A particle in a polyomino of 21 squares

· · A B · · ·
C D E F · · ·
G H I J K L ·
M N O P Q R S
· T U · · · ·

A to U are unit squares. Bound the lowest eigenvalue λ of the continuum −∇² in the lettered region, with ψ = 0 on its walls. Where is the coarse lower bound's slack?

Bounds are rounded outwards (lower ones down, upper ones up). Gaps come from the printed bounds.

Enlarging the region lowers λ, so the enclosing 7×5 box gives λ ≥ π²(1/49 + 1/25) ≥ 0.5962. Rounding it into a disc of the same area 21 also lowers it (Faber–Krahn), so λ ≥ 2.4048²π/21 ≥ 0.8651. Along a wall-to-wall chord of length ℓ, the kinetic energy is at least π²/ℓ² per unit probability. Summed over the axis-parallel chords through a point, 1/ℓ² is 1/49 + 1/25 = 74/1225 in O; 1/36 + 1/25 = 61/900 in I; 1/49 + 1/16 = 65/784 in N and P; 1/36 + 1/16 = 13/144 in H and J; 1/25 + 1/16 = 41/400 in E; 1/16 + 1/16 = 1/8 in D and F; and no less in A, B, C, G, K, L, M, Q, R, S, T and U. So λ ≥ 74π²/1225 ≥ 0.5962.

The inscribed 4×3 rectangle CDEFGHIJMNOP gives λ ≤ 25π²/144 ≤ 1.714. A better trial state mixes the normalized ground states of four rectangles, each extended by zero: u₁ on CDEFGHIJMNOP (4×3, level 1.714), u₂ on GHIJKLMNOPQR (6×2, level 2.742), u₃ on ABEFIJOP (2×4, level 3.085) and u₄ on DEHINOTU (2×4, level 3.085). Where they overlap, (∫uᵢuⱼ, ∫∇uᵢ·∇uⱼ) is (0.656, 0.900) for u₁u₂; (0.534, 0.660) for u₁u₃; (0.756, 0.934) for u₁u₄; (0.429, 0.384) for u₂u₃; (0.526, 0.470) for u₂u₄; (0.240, −0.533) for u₃u₄. These are rounded to the safe side, and ψ = 10u₁ + 3u₂ + 4u₃ + 4u₄ has ∫ψ² ≥ 314.16 and ∫|∇ψ|² ≤ 479.758, so λ ≤ 1.528.

Hersch's method gives each shared edge its own number p, and adds p∫ψ² over that edge to the energy on one side and −p∫ψ² on the other, which changes nothing in total. Each square then separates into intervals with these Robin coefficients at their ends (∞ at walls), and λ is at least the lowest square's level. The table gives each interval's two coefficients and its ground state, with rounded constants and coordinates measured within the square, and adds up the exact levels, each rounded down.

square | x ends: ground state | y ends: ground state | level ≥
A | (∞, 0.59): sin(1.88x) | (−1.67, ∞): sinh(1.52(1−y)) | 3.517 − 2.300 = 1.217
B | (−0.59, ∞): sin(1.06(1−x)) | (−0.97, ∞): sin(0.299(1−y)) | 1.133 + 0.089 = 1.222
C | (∞, −0.87): sin(0.616x) | (−0.7, ∞): sin(0.921(1−y)) | 0.380 + 0.847 = 1.227
D | (0.87, −0.49): sinh(0.203x + 0.24) | (−0.54, ∞): sin(1.12(1−y)) | −0.042 + 1.259 = 1.217
E | (0.49, 0.42): cos(0.919x − 0.49) | (−0.43, 1.67): sin(0.605(1−y) + 0.35) | 0.844 + 0.366 = 1.210
F | (−0.42, ∞): sin(1.25(1−x)) | (−0.68, 0.97): sinh(0.581(1−y) + 0.69) | 1.551 − 0.338 = 1.213
G | (∞, −0.87): sin(0.616x) | (0.26, 0.7): cos(0.923y − 0.27) | 0.380 + 0.852 = 1.232
H | (0.87, −0.15): cos(0.687x − 0.90) | (0.27, 0.54): cos(0.863y − 0.30) | 0.472 + 0.744 = 1.216
I | (0.15, 0.42): cos(0.727x − 0.20) | (0.3, 0.43): cos(0.827y − 0.35) | 0.528 + 0.684 = 1.212
J | (−0.42, 1.4): sin(0.542(1−x) + 0.37) | (0.34, 0.68): cos(0.958y − 0.34) | 0.294 + 0.918 = 1.212
K | (−1.4, 1.26): cosh(1.41(1−x) + 1.4) | (0.4, ∞): sin(1.79(1−y)) | −1.987 + 3.206 = 1.219
L | (−1.26, ∞): sinh(0.907(1−x)) | (−0.2, ∞): sin(1.43(1−y)) | −0.822 + 2.050 = 1.228
M | (∞, −1.22): sinh(0.831x) | (∞, −0.26): sin(1.39y) | −0.690 + 1.918 = 1.228
N | (1.22, −0.11): cos(0.838x − 0.97) | (1.32, −0.27): sin(0.713y + 0.50) | 0.702 + 0.509 = 1.211
O | (0.11, 0.73): cos(0.843x − 0.13) | (1.44, −0.3): sin(0.713y + 0.46) | 0.711 + 0.508 = 1.219
P | (−0.73, 0.77): sinh(0.718(1−x) + 1.7) | (∞, −0.34): sin(1.32y) | −0.516 + 1.738 = 1.222
Q | (−0.77, 1.36): sinh(0.619(1−x) + 0.49) | (∞, −0.4): sin(1.26y) | −0.384 + 1.598 = 1.214
R | (−1.36, 2.95): sinh(1.28(1−x) + 0.46) | (∞, 0.2): sin(1.69y) | −1.637 + 2.851 = 1.214
S | (−2.95, ∞): sinh(2.93(1−x)) | (∞, ∞): sin(πy) | −8.605 + 9.869 = 1.264
T | (∞, −0.1): sin(1.50x) | (∞, −1.32): sinh(1.01y) | 2.263 − 1.024 = 1.239
U | (0.1, ∞): sin(1.63(1−x)) | (∞, −1.44): sinh(1.20y) | 2.663 − 1.442 = 1.221

Hence λ ≥ 1.210, set by E. Subdividing tightens this. Each row below uses the optimal p on its grid for the lower bound, and Rayleigh–Ritz with piecewise biquadratic functions for the upper one. Graded parts grow as 1:3:5:… from both ends.

parts per side | numbers p | functions | lower | upper | gap/upper | time
1 | 30 | 61 | 1.216 | 1.313 | 7.4% | 6 ms
2 equal | 144 | 289 | 1.252 | 1.303 | 3.9% | 10 ms
4 equal | 624 | 1249 | 1.274 | 1.299 | 1.9% | 50 ms
8 equal | 2592 | 5185 | 1.286 | 1.297 | 0.85% | 0.2 s
8 graded | 2592 | 5185 | 1.2903 | 1.2958 | 0.42% | 0.3 s
16 graded | 10560 | 21121 | 1.2940 | 1.2956 | 0.12% | 1.1 s

The certificate's 1.210 closes 80% of the gap between Faber–Krahn's 0.8651 and the upper bound 1.2956.

With undivided squares, the best p makes all 21 levels equal, and their Lagrange multipliers act as probabilities. On the best trial state the 21 inequalities have a total slack of 1.2956 − 1.216 ≈ 0.080. The shares, uncertified, are:

square | multiplier | trial probability | slack
I | 20.5% | 21.7% | 0.6%
H | 15.4% | 16.5% | 0.2%
O | 11.9% | 11.7% | 22.9%
N | 9.7% | 9.6% | 14.5%
E | 9.7% | 9.2% | 20.0%
J | 9.6% | 9.0% | 18.9%
D | 4.8% | 5.1% | 3.2%
P | 4.1% | 3.9% | 3.0%
F | 3.6% | 3.4% | 2.4%
G | 2.9% | 3.1% | 0.3%
M | 1.3% | 1.3% | 2.1%
U | 1.2% | 1.0% | 3.2%
K | 1.2% | 0.9% | 2.9%
T | 1.1% | 0.9% | 2.2%
C | 0.8% | 0.9% | <0.1%
Q | 0.8% | 0.7% | 0.3%
A | 0.8% | 0.6% | 2.9%
the other four together | 0.6% | 0.5% | 0.4%